What does it cost to align the spins of Er²⁰⁺?

Er²⁰⁺ (cadmium-like erbium) has 48 electrons and a fixed nucleus, with H = Σᵢ(−½∇ᵢ² − 68/rᵢ) + W (continuum, nonrelativistic, atomic units), where W sums 1/rᵢⱼ over 1128 pairs. Bound the lowest energy E(S) at total spin S = 0, 4, 7, 11, 14, 18, 19, 23 and 24, and compare it with the ground state's, E₀.

Bounds, including those on the percentage cost of full polarization, are rounded outwards (lower ones down, upper ones up). Gaps and percentages come from the printed numbers.

The Hartree–Fock determinant [Kr] 4d¹⁰ 4f² ³H gives E₀ ≤ −12350. A multiplet of spin S or more has a component with 24 + S electrons up and 24 − S down, which fill levels separately. Without W, shell n holds n² of each at −2312/n²:

S | up, by shell | down, by shell | Σ 1/(2n²) | E(S) ≥
0 | 1 + 4 + 9 + 10 | 1 + 4 + 9 + 10 | 29/8 | −16762
4 | 1 + 4 + 9 + 14 | 1 + 4 + 9 + 6 | 29/8 | −16762
7 | 1 + 4 + 9 + 16 + 1 | 1 + 4 + 9 + 3 | 2891/800 | −16710
11 | 1 + 4 + 9 + 16 + 5 | 1 + 4 + 8 | 319/90 | −16390
14 | 1 + 4 + 9 + 16 + 8 | 1 + 4 + 5 | 1547/450 | −15897
18 | 1 + 4 + 9 + 16 + 12 | 1 + 4 + 1 | 1483/450 | −15239
19 | 1 + 4 + 9 + 16 + 13 | 1 + 4 | 163/50 | −15075
23 | 1 + 4 + 9 + 16 + 17 | 1 | 71/25 | −13133
24 | 1 + 4 + 9 + 16 + 18 | 0 | 59/25 | −10913

This already excludes S = 24 for the ground state. Smearing the 48 electrons to Gaussians of width s lowers their repulsion, and their difference from a screening charge (charges q shaped like exp(−r²/a²)) has a positive Coulomb energy. Dropping that square gives Onsager's inequality W ≥ Σᵢu(rᵢ) − D, with u(r) = maxₛ[Σq erf(r/√(a² + s²))/r − 1/(√(2π)s)] and D = ΣΣqq′/√(π(a² + a′²)). That leaves independent electrons, whose lowest levels we add up. In −½∇² − 68/r + u with no condition on the spin, (q, a) = (1.6, 0.021), (6, 0.062), (16, 0.16), (24.2, 0.44) gives D ≤ 3826.45 and, per electron, the lower bounds 1s² −2007.07, 2s² −345.46, 2p⁶ −332.14, 3s² −94.85, 3p⁶ −88.59, 3d¹⁰ −76.59, 4s² −34.39, 4p⁶ −31.73, 4d¹⁰ −26.85, 4f² −20.59, so E₀ ≥ −8753.88 − 3826.45 ≥ −12581.

Refitting the screening for each S, and taking a determinant of that spin, brackets each excitation energy:

S | determinant | E(S) ≤ | E(S) ≥ | E(S) − E₀
0 | [Kr] 4d¹⁰ 4f² | −12350 | −12581 | 0 to 231
4 | [Kr] 4d⁷ 4f⁵ | −12333 | −12562 | 0 to 248
7 | [Ar] 3d¹⁰ 4s² 4p⁵ 4d⁵ 4f⁷ 5s | −12308 | −12535 | 0 to 273
11 | [Ar] 3d⁹ 4s 4p³ 4d⁵ 4f⁷ 5s 5p³ 5d | −12201 | −12417 | 0 to 380
14 | [Ar] 3d⁶ 4s 4p³ 4d⁵ 4f⁷ 5s 5p³ 5d⁴ | −12005 | −12209 | 141 to 576
18 | [Ne] 3s² 3p³ 3d⁵ 4s 4p³ 4d⁵ 4f⁷ 5s 5p³ 5d⁵ 5f³ | −11682 | −11866 | 484 to 899
19 | [Ne] 3s 3p³ 3d⁵ 4s 4p³ 4d⁵ 4f⁷ 5s 5p³ 5d⁵ 5f⁴ | −11589 | −11767 | 583 to 992
23 | 1s² 2s 2p³ 3s 3p³ 3d⁵ 4s 4p³ 4d⁵ 4f⁷ 5s 5p³ 5d⁵ 5f⁷ 5g | −10172 | −10306 | 2044 to 2409
24 | 1s 2s 2p³ 3s 3p³ 3d⁵ 4s 4p³ 4d⁵ 4f⁷ 5s 5p³ 5d⁵ 5f⁷ 5g² | −8111 | −8220 | 4130 to 4470

Here are the certificates for four of these rows. For S = 11, (q, a) = (2, 0.023), (7.4, 0.071), (19, 0.2), (19, 0.54) and D ≤ 3626.17 (the unrounded sum of self-energies near 69.4, 308, 720, 267 and cross terms near 224, 213, 79.3, 748, 291, 707). For S = 14, (q, a) = (2.3, 0.025), (8.3, 0.077), (18.7, 0.23), (18.3, 0.62) and D ≤ 3396.09 (the unrounded sum of self-energies near 84.4, 357, 607, 215 and cross terms near 266, 210, 76.5, 722, 274, 584). For S = 19, (q, a) = (2.3, 0.025), (8.7, 0.081), (16, 0.25), (20.8, 0.69) and D ≤ 3028.97 (the unrounded sum of self-energies near 84.4, 373, 409, 250 and cross terms near 266, 165, 78.2, 598, 294, 512). For S = 24, (q, a) = (1.8, 0.036), (6, 0.1), (15.9, 0.26), (24.2, 0.67) and D ≤ 2459.53 (the unrounded sum of self-energies near 35.9, 144, 388, 349 and cross terms near 115, 123, 73.3, 386, 242, 604). Lower bounds on the filled levels:

subshell | S = 11 | S = 14 | S = 19 | S = 24
1s | 1↑ 1↓ −2013.75 | 1↑ 1↓ −2023.63 | 1↑ 1↓ −2042.01 | 1↑ −2112.12
2s | 1↑ 1↓ −352.00 | 1↑ 1↓ −360.78 | 1↑ 1↓ −375.49 | 1↑ −409.90
2p | 3↑ 3↓ −338.85 | 3↑ 3↓ −347.83 | 3↑ 3↓ −363.28 | 3↑ −403.05
3s | 1↑ 1↓ −99.24 | 1↑ 1↓ −104.80 | 1↑ −114.26 | 1↑ −127.35
3p | 3↑ 3↓ −93.11 | 3↑ 3↓ −98.92 | 3↑ −108.81 | 3↑ −123.36
3d | 5↑ 4↓ −81.54 | 5↑ 1↓ −88.06 | 5↑ −98.88 | 5↑ −115.41
4s | 1↑ −37.05 | 1↑ −39.37 | 1↑ −43.66 | 1↑ −48.03
4p | 3↑ −34.40 | 3↑ −36.75 | 3↑ −41.13 | 3↑ −45.87
4d | 5↑ −29.54 | 5↑ −31.98 | 5↑ −36.58 | 5↑ −41.64
4f | 7↑ −23.26 | 7↑ −25.82 | 7↑ −30.86 | 7↑ −35.62
5s | 1↑ −18.18 | 1↑ −18.91 | 1↑ −20.39 | 1↑ −21.73
5p | 3↑ −17.04 | 3↑ −17.75 | 3↑ −19.22 | 3↑ −20.64
5d | 1↑ −14.99 | 4↑ −15.68 | 5↑ −17.13 | 5↑ −18.56
5f | empty | empty | 4↑ −14.55 | 7↑ −15.71
5g | empty | empty | empty | 2↑ −12.36

So E(11) ≥ −8790.66 − 3626.17 ≥ −12417, E(14) ≥ −8812.42 − 3396.09 ≥ −12209, E(19) ≥ −8737.64 − 3028.97 ≥ −11767 and E(24) ≥ −5759.97 − 2459.53 ≥ −8220. As −12209 > −12350, every ground state of Er²⁰⁺ has S ≤ 13. S = 11 is not excluded: its determinant is 149 above the best one, but its gap is 216. Between neighbouring rows the bounds prove E(14) < E(18), E(19) < E(23) and E(23) < E(24).

Each gap, split by evaluating the steps in the determinant, against its exchange energy X (uncertified):

S | gap | smearing loss | dropped square | the rest | X | gap/X
0 | 231 | 101 | 127 | 3 | 243 | 0.95
4 | 229 | 100 | 127 | 2 | 244 | 0.94
7 | 227 | 98 | 125 | 4 | 244 | 0.93
11 | 216 | 93 | 121 | 2 | 241 | 0.90
14 | 204 | 88 | 114 | 2 | 234 | 0.87
18 | 184 | 78 | 104 | 2 | 228 | 0.81
19 | 178 | 76 | 100 | 2 | 228 | 0.78
23 | 134 | 54 | 78 | 2 | 210 | 0.64
24 | 109 | 40 | 67 | 2 | 194 | 0.56

From S = 0 to 24 the antiparallel pairs, which no Fermi hole keeps apart, go from 576 to 0, and the smearing loss from 42% to 21% of X. Full polarization costs between 33.4% and 35.6% of the total binding energy.